Quantum free energy of scalar vibrations on the honeycomb lattice with third neighbours at T = 1/4

The infinite honeycomb lattice with third neighbours has sites A and B in each cell (r₁,r₂). The bonds are A–B, A–B(−1,0), A–B(0,−1), A–B(−1,−1), A–B(−1,1), A–B(1,−1) and their translates, where a bare letter means cell 0. Each site has one displacement u, with mass 4 on A and 1 on B and a pinning energy (1/2)u². Bonds have energy ½κ(u − u′)², with κ = 1 on every bond. With ħ and Boltzmann's constant 1, bound W, the excess of the quantum over the classical free energy per mode.

Bounds are rounded outwards (lower ones down, upper ones up), and the gaps between them come from the printed numbers.

W is the mean of g = T ln(sinh y/y), y = 2√x, over the eigenvalues x = ω² of D, the matrix of force constants with each row divided by the mass of its site. As a sum of T ln(1 + x/ν²) over Matsubara frequencies ν, g(x) has derivatives of alternating sign. The absolute entries of D map the site weights (1, 4) to (31/4, 34), at most 17/2 times as much, so x ≤ 17/2, and pinning gives x ≥ 1/4.

Site A has six springs to mass 1, so Dᵢᵢ = 7/4 and (D²)ᵢᵢ = (7/4)² + 6×1/4 = 73/16.
Site B has six springs to mass 4, so Dᵢᵢ = 7 and (D²)ᵢᵢ = 7² + 6×1/4 = 101/2.

For k = 0, 1, …, the moments mₖ = ⟨xᵏ⟩ begin 1, 35/8, 881/32, 24815/128, 719105/512, 21011375/2048, 616294337/8192. The means of (17/2 − x)xᵏ begin 33/8, 309/32, 5139/128, 124605/512, 3438195/2048, 98092413/8192. Those of (x − 1/4)xᵏ begin 33/8, 423/16, 11967/64, 347145/256, 10146135/1024, 297641481/4096, and with both factors 69/8, 2415/64, 59733/256, 1656795/1024.

A Gauss, Radau or Lobatto rule replaces the spectrum by a few weighted nodes with the same moments up to order K, fixing none, one or both ends of x's range as nodes. The others are the roots of a polynomial that is orthogonal under the weight which vanishes at those ends. The rule integrates a Hermite interpolant of g, whose remainder has one sign, so rules with a node at 1/4 give lower bounds and the others upper bounds.
K = 1: Lobatto gives (1/2) g(1/4) + (1/2) g(17/2) ≈ 0.020 + 0.422, so W ≥ 0.442.
   Gauss gives g(35/8), so W ≤ 0.515.
K = 2: Radau gives (179/542) g(1/4) + (363/542) g(141/22) ≈ 0.013 + 0.460, so W ≥ 0.473.
   Radau gives (363/542) g(103/44) + (179/542) g(17/2) ≈ 0.209 + 0.279, so W ≤ 0.488.
K = 3: Lobatto gives (179/726) g(1/4) + (184/363) g(35/8) + (179/726) g(17/2) ≈ 0.00995 + 0.26090 + 0.20801, so W ≥ 0.4788.
   Gauss, from the roots of 4x² − 35x + 43, gives 0.5000 g((35 − √537)/8) + 0.5000 g((35 + √537)/8) ≈ 0.1053 + 0.3769, so W ≤ 0.4822.
K = 4: Radau, from the roots of 16468x² − 147967x + 201847, gives 0.0474788 g(1/4) + 0.4613654 g(1.677213) + 0.491156 g(7.3079) ≈ 0.001916 + 0.108380 + 0.371539, so W ≥ 0.48183.
   Radau, from the roots of 16468x² − 140223x + 167967, gives 0.491156 g(1.44209) + 0.4613654 g(7.072787) + 0.047479 g(17/2) ≈ 0.101198 + 0.340776 + 0.040056, so W ≤ 0.48203.
K = 5: Lobatto, from the roots of 92x² − 805x + 1033, gives (44/1675) g(1/4) + 0.473731 g(1.56211) + 0.4737313 g(7.18789) + (44/1675) g(17/2) ≈ 0.001060 + 0.104648 + 0.354059 + 0.022162, so W ≥ 0.481929.
   Gauss, from the roots of 5728x³ − 75180x² + 278035x − 257075, gives 0.472326 g(1.39469) + 0.0553486 g(35/8) + 0.4723257 g(7.355310) ≈ 0.0945111 + 0.0284882 + 0.3589805, so W ≤ 0.481980.
K = 6: Radau, from the roots of 11274296x³ − 182396958x² + 856534457x − 927900667, gives 0.022707 g(1/4) + 0.4747384 g(1.54062) + 0.3044133 g(6.94105) + 0.1981409 g(7.69645) ≈ 0.000916 + 0.103617 + 0.221775 + 0.155630, so W ≥ 0.481938.
   Radau, from the roots of 22548592x³ − 227106624x² + 508305109x − 309812501, gives 0.198141 g(1.05355) + 0.304413 g(1.80895) + 0.4747384 g(7.209377) + 0.0227073 g(17/2) ≈ 0.0309030 + 0.0763055 + 0.3555849 + 0.0191571, so W ≤ 0.481951.

Gaps are relative to the last row's midpoint, W ≈ 0.482.
K | W ≥ | W ≤ | gap/W
6 | 0.481938 | 0.481951 | 0.0027%
7 | 0.4819420 | 0.4819456 | 0.00075%
8 | 0.48194501 | 0.48194541 | 8.3×10⁻⁵%
These rules and 20 exact moments took 0.05 s. The Wigner–Kirkwood series begins 35/48 − 881/1440 + 709/648 − 143821/60480 ≈ −1.166, with growing terms from the second on. At K = 8, knowing only x ≤ 17 gives W ≤ 0.48194549, and having no ceiling W ≤ 0.48194560, which multiply the gap by 1.2 and 1.5. A floor of 0 in place of 1/4 gives W ≥ 0.48194494, which multiplies it by 1.2.

The derivatives of √x and ln x alternate too, so the K = 8 rules put the zero-point energy per mode at 0.97654 ≤ ⟨ω⟩/2 ≤ 0.97666. Applied to T ln(2 sinh y), which includes the classical T ln(ω/T), they give the whole free energy per mode, 0.97517 ≤ f ≤ 0.97540.